Frustrating spins 5/2 on a doubly bridged pair of triangles

All 6 sites have spin s = 5/2. H = Σ J Sᵢ·Sⱼ over 8 bonds:
J = 1 on 1–2, 1–3, 3–4, 4–5, 4–6
J = x on 2–3, 2–5, 5–6
As x rises from 0, bound the first point x* at which the ground state's total spin changes.

Bounds are rounded outwards (lower ones down, upper ones up), and the intercepts and slopes of the states' lines are rounded up. Percentages come from the printed bounds.

Write H = A + xB. For x ≤ 0, Lieb–Mattis applies to the sublattices {1,4} and {2,3,5,6}, of spins 2×5/2 = 5 and 4×5/2 = 10, so S = 5. Let E be the lowest energy with S = 5, and F that of the other 15 sectors. Certified diagonalization (0.4 s) gives, at x = 0:
S | multiplets | energy ≥ | slope ⟨B⟩ ≤
1 | 315 | −29.232 | 3.519
2 | 475 | −31.292 | 4.658
3 | 575 | −32.982 | 7.830
4 | 609 | −34.450 | 12.377
5 | 581 | −35.782 | 17.883
6 | 505 | −32.558 | 17.816
7 | 405 | −28.552 | 17.913
8 | 300 | −23.780 | 18.054
The 8 sectors left out have energy ≥ −26.754.

Split B into solvable pieces, with S(…) summing spins:
  S₅·S(2,6) ≥ −(5/2)×(5 + 1) = −15
  S₂·S₃ ≥ −(5/2)×(5/2 + 1) = −8.75
So B ≥ −15 − 8.75 = −23.75. By Weyl, F ≥ −34.45 − 23.75x while E's state at x = 0 gives E ≤ −35.781 + 17.883x, so x* ≥ 1.331/41.633 ≥ 0.0319.

E and F are concave, so they lie above their chords and below their states' lines ⟨A⟩ + x⟨B⟩. The spin holds while one of E's lines is under F's chords, and has changed once one of F's lines is under E's chords. A coarse scan first finds the spin changed at x = 0.5, so start there.
x = 0.5: E ≥ −27.791 with line −31.737 + 7.893x, and F ≥ −31.933 (S = 2) with line −29.369 − 5.125x.
  −35.781 + 17.883x minus F's chord is −1.331 at 0 and 5.0935 at 0.5, so x* ≥ 0.5×1.331/6.4245 ≥ 0.10.
  −29.369 − 5.125x minus E's chord is 6.413 at 0 and −4.1405 at 0.5, so x* ≤ 0.5×6.413/10.5535 ≤ 0.31.
x = 0.2: E ≥ −32.254 with line −35.713 + 17.3x, and F ≥ −32.27 (S = 4) with line −34.181 + 9.564x.
  −35.713 + 17.3x minus F's chord is −1.263 at 0 and 0.017 at 0.2, so x* ≥ 0.2×1.263/1.28 ≥ 0.1973.
  −34.181 + 9.564x minus E's chord is 1.601 at 0 and −0.0142 at 0.2, so x* ≤ 0.2×1.601/1.6152 ≤ 0.1983.
x = 0.198: E ≥ −32.2881 with line −35.7152 + 17.3094x, and F ≥ −32.2884 (S = 4) with line −34.1865 + 9.5872x.
  −35.7152 + 17.3094x minus F's chord is −1.2652 at 0 and 0.0004612 at 0.198, so x* ≥ 0.198×1.2652/1.2656612 ≥ 0.1979.
  −34.1865 + 9.5872x minus E's chord is 1.5955 at 0 and −0.0001344 at 0.198, so x* ≤ 0.198×1.5955/1.5956344 ≤ 0.1980.

So 0.1979 ≤ x* ≤ 0.1980. The width is 0.051% of the lower end, and Weyl's bound reached 16% of that end. To first order in x, S = 4 would cross at (−34.45 + 35.782)/(17.883 − 12.377) ≈ 0.242. Classical spins start to cant near 0.184. Further diagonalization finds a ground state with S = 4 at x = 0.199; S = 2 at x = 0.5; S = 0 at x = 1; S = 1 at x = 1.5 and 2; S = 3 at x = 3; S = 4 at x = 5; S = 5 at x = 10.